Ground-state conditions on ⟨X⟩ for the transverse-field Ising ferromagnet on a 1/3-depleted simple cubic lattice, J = (−1, −0.3, −0.4), h = 1.5

Spins 1/2 with Pauli matrices X, Y, Z sit on an infinite simple cubic lattice with 1/3 of its sites removed. Its 3D cell has four sites (A, B1, B2, C), and B2(1,0,0) is B2 shifted by (1,0,0) cells. Each cell's eight bonds form three symmetry classes:
class 1, J₁ = −1: B1–B2, B1–B2(1,0,0) (making chains)
class 2, J₂ = −0.3: A–B1(0,0,−1), A–B1(−1,0,−1), A–B2, A–B2(−1,0,0) (making one-dimensional strands)
class 3, J₃ = −0.4: A–C, A–C(0,1,0) (making chains)
H = Σ J ZᵢZⱼ − h Σ Xᵢ counts each bond once, with h = 1.5. Bound x(A), the mean of ⟨X⟩ over the A sites, from both sides, for every periodic state that has the least energy per site, e.

Bounds and ranges are rounded outwards (lower ends down, upper ends up). Widths and percentages come from the printed numbers.

Let z₁, z₂, z₃ be the means of ⟨ZZ⟩ over each class and x(A), x(B), x(C) those of ⟨X⟩ over each letter's sites. Then e = −0.5 z₁ − 0.3 z₂ − 0.2 z₃ − 0.375 x(A) − 0.75 x(B) − 0.375 x(C). A ground state is stationary, ⟨[H, O]⟩ = 0 for any local O. It is also stable, ⟨P†[H, P]⟩ ≥ 0, as no local operator P can lower its energy (Bratteli–Kishimoto–Robinson). Both conditions are linear in the state, so they survive averaging over symmetries.

Call A site 0 and its neighbours B2, B1(0,0,−1), B2(−1,0,0), B1(−1,0,−1), C, C(0,1,0) sites 1 to 6. Then
  [H, Z₀]/2i = 1.5 Y₀
  [H, Y₀]/2i = −1.5 Z₀ + 0.3 X₀Z₁ + 0.3 X₀Z₂ + 0.3 X₀Z₃ + 0.3 X₀Z₄ + 0.4 X₀Z₅ + 0.4 X₀Z₆
For P = aZ₀ + ibY₀, stability reads a²(1.5 x(A)) + 2ab(1.5) + b²(1.5 x(A) + 1.2 z₂ + 0.8 z₃) ≥ 0 for all real a and b. So x(A) > 0 and, since |⟨ZZ⟩| ≤ 1, the determinant gives 1.5 x(A)² + 2x(A) ≥ 1.5. That alone proves x(A) ≥ 0.535.
Stationarity of Y₀Z₁, with equivalent strings merged, is
  0.3 x(A) + 1.5 ⟨Y₀Y₁⟩ − 1.5 z₂ + 0.3 ⟨X₀Z₁Z₂⟩ + 0.3 ⟨X₀Z₁Z₃⟩ + 0.3 ⟨X₀Z₁Z₄⟩ + 0.8 ⟨X₀Z₁Z₅⟩ = 0.

Any state bounds e from above. These repeat a unit along the given cell vectors, perhaps with commuting or disjoint gates on top, so that interval arithmetic can evaluate them on the infinite lattice.
optimized unit | repeated by | e ≤
four unentangled spins | (1,0,0) (0,1,0) (0,0,1) | −1.6080
four spins with 8 commuting gates exp(−iθSᶻSᶻ), one a bond, in local axes | (1,0,0) (0,1,0) (0,0,1) | −1.6298
one 16-site cluster | (2,1,−1) (1,−1,0) (0,1,1) | −1.6242
one 16-site cluster joined by two 4-site, one 3-site and one 2-site gate | (2,1,0) (2,−1,0) (1,0,−1) | −1.6314

The matrix ⟨P†Q⟩ over any list of operators is positive semidefinite in every state. A ground state averaged over symmetries keeps its energy, so entries can be equated under translations and 8 point operations, and many vanish or coincide by spin symmetries and time reversal. Optimizing over the remaining entries, or moments, is a semidefinite program, whose dual certificate is verified in interval arithmetic. Lists are centred on A, B1 and C, with 1 included, and reach is the sum of an operator's sites' distances from the centre, in bonds. This positivity uses X, Y, Z to reach 3 (129+117+93); H's own bond strings to reach 3 (20+20+12); other Pauli strings on bonds to reach 1 (48+32+16). Stability uses X, Y, Z to reach 1 (21+15+9); bond strings to reach 1 (54+36+18). The equations come from those short products O of two listed operators whose commutator needs no new moment. Each row minimizes and maximizes x(A), and also e where no trial energy is assumed.
row | constraints | moments | equations | x(A) | width, of the possible 2 | e | seconds for x(A)
1 | positivity, and e at most the unentangled state's | 1124 | 0 | 0.542 to 0.995 | 23% | ≥ −1.6446 | 3
2 | positivity, and e at most the best trial state's | 1124 | 0 | 0.675 to 0.957 | 14% | ≥ −1.6446 | 2
3 | positivity and stationarity, with no trial state | 1124 | 37 | −1.000 to 1.000 | 100% | −1.6441 to 1.6441 | 2
4 | row 3, and stability for P on one site | 1124 | 37 | 0.759 to 0.977 | 11% | −1.6441 to −1.5102 | 3
5 | row 3, and stability for sums of one-site operators | 1124 | 37 | 0.780 to 0.974 | 9.7% | −1.6441 to −1.5689 | 3
6 | row 5, with bond strings in those sums | 1320 | 78 | 0.811 to 0.967 | 7.8% | −1.6435 to −1.6005 | 6
7 | row 6 without stationarity | 1320 | 0 | 0.804 to 0.971 | 8.4% | −1.6445 to −1.5972 | 5
8 | row 6, and e at most the best trial state's | 1320 | 78 | 0.811 to 0.927 | 5.8% | ≥ −1.6435 | 6
9 | row 8 with longer lists | 3576 | 265 | 0.818 to 0.920 | 5.1% | ≥ −1.6409 | 87

Row 9 takes H's own bond strings to reach 5 (54+50+38); other Pauli strings on bonds to reach 3 (160+160+96) for positivity and X, Y, Z to reach 2 (51+51+39) for stability. The trial energy alone (row 2) leaves a window of 0.282, stability and stationarity alone (row 6) leave 0.156, and together (row 8) they leave 0.116. With no wavefunction at all, the conditions prove e ≤ −1.6005, which is weaker than even the unentangled state.

The rows' certificates aren't printed. Row 9 gives the best lower bound on e, and a trial state the best upper one. So −1.6409 ≤ e ≤ −1.6314, which is 0.0234 to 0.0329 below the unentangled state's −1.6080. Quantum Monte Carlo on 1152 sites at temperature 1/10 gives an uncertified −1.6332 ± 0.0005.
The result is 0.818 ≤ x(A) ≤ 0.920, from row 9. The unentangled state has 0.779, which is ruled out, and the best trial state has 0.832. Row 8 also bounds other symmetry-averaged means:
mean | proved range
z₁ | 0.421 to 0.599
z₂ | 0.198 to 0.438
z₃ | 0.102 to 0.237
ZZ on A–A(1,0,0) (2 steps apart) | 0.075 to 0.336
ZZ on A–B1(−1,0,0) (2 steps apart) | 0.158 to 0.429
ZZ on A–C(1,0,0) (3 steps apart) | −0.015 to 0.167

At other fields, row 6 needs no trial state to give:
h | x(A) | e | width of e's range, relative to its lower end
0.5 | 0.267 to 0.868 | −1.0774 to −0.6520 | 39%
1 | 0.566 to 0.954 | −1.2978 to −1.1264 | 13%
2 | 0.950 to 0.978 | −2.0900 to −2.0808 | 0.44%
2.5 | 0.981 to 0.986 | −2.5696 to −2.5665 | 0.12%
3.5 | 0.992 to 0.993 | −3.5487 to −3.5480 | 0.020%